Pair creation of bosons on a graph of six sites and seven bonds

The a are boson annihilation operators. Enclose the lowest eigenvalue E₀ of
  (a) H = 11a₁†a₁ + 11a₂†a₂ + 7a₃†a₃ + 7a₄†a₄ + 11a₅†a₅ + 11a₆†a₆ + (2a₁a₂ − 2a₂a₃ − 2a₂a₄ − 2a₂a₅ − 2a₃a₅ − 2a₄a₅ + 2a₅a₆ + h.c.)
  (b) H = 9a₁†a₁ + 14a₂†a₂ + 9a₃†a₃ + 9a₄†a₄ + 14a₅†a₅ + 9a₆†a₆ − (2a₁a₂ − 2a₂a₃ − 2a₂a₄ + 2a₂a₅ − 2a₃a₅ − 2a₄a₅ + 2a₅a₆ + h.c.)
  (c) H = 9a₁†a₁ + 10a₂†a₂ + 6a₃†a₃ + 6a₄†a₄ + 10a₅†a₅ + 9a₆†a₆ + (2a₁a₂ + a₂a₃ + a₂a₄ + a₂a₅ + a₃a₅ + a₄a₅ + 2a₅a₆ + h.c.)

Bounds are rounded outwards (lower ones down, upper ones up). Percentages come from the rounded numbers as printed.

(a) Write |A|² for A†A, and share each pair term between the squares of its two sites:
  |10a₁ + a₂†|² = 1 + 100a₁†a₁ + a₂†a₂ + (10a₁a₂ + h.c.)
  |a₁† + 10a₂ − a₃† − a₄† − a₅†|² = 4 + a₁†a₁ + 100a₂†a₂ + a₃†a₃ + a₄†a₄ + a₅†a₅ + (10a₁a₂ − a₃†a₁ − a₄†a₁ − a₅†a₁ − 10a₂a₃ − 10a₂a₄ − 10a₂a₅ + a₄†a₃ + a₅†a₃ + a₅†a₄ + h.c.)
  |−a₂† + 6a₃ − a₅†|² = 2 + a₂†a₂ + 36a₃†a₃ + a₅†a₅ − (6a₂a₃ − a₅†a₂ + 6a₃a₅ + h.c.)
  |−a₂† + 6a₄ − a₅†|² = 2 + a₂†a₂ + 36a₄†a₄ + a₅†a₅ − (6a₂a₄ − a₅†a₂ + 6a₄a₅ + h.c.)
  |−a₂† − a₃† − a₄† + 10a₅ + a₆†|² = 4 + a₂†a₂ + a₃†a₃ + a₄†a₄ + 100a₅†a₅ + a₆†a₆ + (a₃†a₂ + a₄†a₂ − 10a₂a₅ − a₆†a₂ + a₄†a₃ − 10a₃a₅ − a₆†a₃ − 10a₄a₅ − a₆†a₄ + 10a₅a₆ + h.c.)
  |a₅† + 10a₆|² = 1 + a₅†a₅ + 100a₆†a₆ + (10a₅a₆ + h.c.)
Subtracting these from H with weights 1/10, 1/10, 1/6, 1/6, 1/10, 1/10 leaves R, where
  30R = −50 + 27a₁†a₁ + 14a₂†a₂ + 24a₃†a₃ + 24a₄†a₄ + 14a₅†a₅ + 27a₆†a₆ + (3a₃†a₁ + 3a₄†a₁ + 3a₅†a₁ − 3a₃†a₂ − 3a₄†a₂ − 10a₅†a₂ + 3a₆†a₂ − 6a₄†a₃ − 3a₅†a₃ + 3a₆†a₃ − 3a₅†a₄ + 3a₆†a₄ + h.c.).
The quadratic part of 30R is (1/3)|9a₁ + a₃ + a₄ + a₅|² + (1/3)|a₂ + a₃ + a₄ + 9a₆|² + (10/21)|−a₂ + 7a₃ − 2a₄ − a₅|² + (6/7)|−a₂ + 5a₄ − a₅|² + (1/111)|37a₂ − 34a₅|² + (71/37)|a₅|², so E₀ ≥ −5/3 ≥ −1.6667.

For an upper bound, take (10 − a₁†a₂† + a₂†a₃† + a₂†a₄† + a₂†a₅† + a₃†a₅† + a₄†a₅† − a₅†a₆†)|0⟩. With amplitudes v₀ and vᵢⱼ, pair couplings g and frequencies ω, the energy is 2v₀Σ gᵢⱼvᵢⱼ + Σ (ωᵢ + ωⱼ)vᵢⱼ² over the squared norm. So ⟨H⟩ = [20·(−14) + 22 + 18 + 18 + 22 + 18 + 18 + 22]/107 = −142/107 ≤ −1.3271.

Hence −1.6667 ≤ E₀ ≤ −1.3271, a gap of 26% of the trial energy's depth below the vacuum (at 0). Numerically (uncertified) E₀ ≈ −1.5376, so the upper bound has 62% of the slack.

(b) Take
  |8a₁ − a₂†|² = 1 + 64a₁†a₁ + a₂†a₂ − (8a₁a₂ + h.c.)
  |−a₁† + 13a₂ + a₃† + a₄† − a₅†|² = 4 + a₁†a₁ + 169a₂†a₂ + a₃†a₃ + a₄†a₄ + a₅†a₅ − (13a₁a₂ + a₃†a₁ + a₄†a₁ − a₅†a₁ − 13a₂a₃ − 13a₂a₄ + 13a₂a₅ − a₄†a₃ + a₅†a₃ + a₅†a₄ + h.c.)
  |a₂† + 8a₃ + a₅†|² = 2 + a₂†a₂ + 64a₃†a₃ + a₅†a₅ + (8a₂a₃ + a₅†a₂ + 8a₃a₅ + h.c.)
  |a₂† + 8a₄ + a₅†|² = 2 + a₂†a₂ + 64a₄†a₄ + a₅†a₅ + (8a₂a₄ + a₅†a₂ + 8a₄a₅ + h.c.)
  |−a₂† + a₃† + a₄† + 13a₅ − a₆†|² = 4 + a₂†a₂ + a₃†a₃ + a₄†a₄ + 169a₅†a₅ + a₆†a₆ − (a₃†a₂ + a₄†a₂ + 13a₂a₅ − a₆†a₂ − a₄†a₃ − 13a₃a₅ + a₆†a₃ − 13a₄a₅ + a₆†a₄ + 13a₅a₆ + h.c.)
  |−a₅† + 8a₆|² = 1 + a₅†a₅ + 64a₆†a₆ − (8a₅a₆ + h.c.)
Subtracting these from H with weights 1/8, 1/13, 1/8, 1/8, 1/13, 1/8 leaves R, where
  104R = −142 + 96a₁†a₁ + 57a₂†a₂ + 88a₃†a₃ + 88a₄†a₄ + 57a₅†a₅ + 96a₆†a₆ + (8a₃†a₁ + 8a₄†a₁ − 8a₅†a₁ + 8a₃†a₂ + 8a₄†a₂ − 26a₅†a₂ − 8a₆†a₂ − 16a₄†a₃ + 8a₅†a₃ + 8a₆†a₃ + 8a₅†a₄ + 8a₆†a₄ + h.c.).
Its quadratic part is diagonally dominant, hence nonnegative, so E₀ ≥ −71/52 ≥ −1.3654.

For an upper bound, take (12 + a₁†a₂† − a₂†a₃† − a₂†a₄† + a₂†a₅† − a₃†a₅† − a₄†a₅† + a₅†a₆†)|0⟩. So ⟨H⟩ = [24·(−14) + 23 + 23 + 23 + 28 + 23 + 23 + 23]/151 = −170/151 ≤ −1.1258.

Hence −1.3654 ≤ E₀ ≤ −1.1258, a gap of 21% of the trial energy's depth below the vacuum (at 0). Numerically E₀ ≈ −1.2382, so the lower bound has 53% of the slack.

(c) Take
  |8a₁ + a₂†|² = 1 + 64a₁†a₁ + a₂†a₂ + (8a₁a₂ + h.c.)
  |2a₁† + 18a₂ + a₃† + a₄† + a₅†|² = 7 + 4a₁†a₁ + 324a₂†a₂ + a₃†a₃ + a₄†a₄ + a₅†a₅ + (36a₁a₂ + 2a₃†a₁ + 2a₄†a₁ + 2a₅†a₁ + 18a₂a₃ + 18a₂a₄ + 18a₂a₅ + a₄†a₃ + a₅†a₃ + a₅†a₄ + h.c.)
  |a₂† + 10a₃ + a₅†|² = 2 + a₂†a₂ + 100a₃†a₃ + a₅†a₅ + (10a₂a₃ + a₅†a₂ + 10a₃a₅ + h.c.)
  |a₂† + 10a₄ + a₅†|² = 2 + a₂†a₂ + 100a₄†a₄ + a₅†a₅ + (10a₂a₄ + a₅†a₂ + 10a₄a₅ + h.c.)
  |a₂† + a₃† + a₄† + 18a₅ + 2a₆†|² = 7 + a₂†a₂ + a₃†a₃ + a₄†a₄ + 324a₅†a₅ + 4a₆†a₆ + (a₃†a₂ + a₄†a₂ + 18a₂a₅ + 2a₆†a₂ + a₄†a₃ + 18a₃a₅ + 2a₆†a₃ + 18a₄a₅ + 2a₆†a₄ + 36a₅a₆ + h.c.)
  |a₅† + 8a₆|² = 1 + a₅†a₅ + 64a₆†a₆ + (8a₅a₆ + h.c.)
Subtracting these from H with weights 1/8, 1/36, 1/20, 1/20, 1/36, 1/8 leaves R, where
  360R = −302 + 320a₁†a₁ + 269a₂†a₂ + 340a₃†a₃ + 340a₄†a₄ + 269a₅†a₅ + 320a₆†a₆ − (20a₃†a₁ + 20a₄†a₁ + 20a₅†a₁ + 10a₃†a₂ + 10a₄†a₂ + 36a₅†a₂ + 20a₆†a₂ + 20a₄†a₃ + 10a₅†a₃ + 20a₆†a₃ + 10a₅†a₄ + 20a₆†a₄ + h.c.).
Its quadratic part is diagonally dominant, hence nonnegative, so E₀ ≥ −151/180 ≥ −0.8389.

For an upper bound, take (16 − 2a₁†a₂† − a₂†a₃† − a₂†a₄† − a₂†a₅† − a₃†a₅† − a₄†a₅† − 2a₅†a₆†)|0⟩. So ⟨H⟩ = [32·(−13) + 19·4 + 16 + 16 + 20 + 16 + 16 + 19·4]/269 = −180/269 ≤ −0.6691.

Hence −0.8389 ≤ E₀ ≤ −0.6691, a gap of 25% of the trial energy's depth below the vacuum (at 0). Numerically E₀ ≈ −0.7406, so the lower bound has 58% of the slack.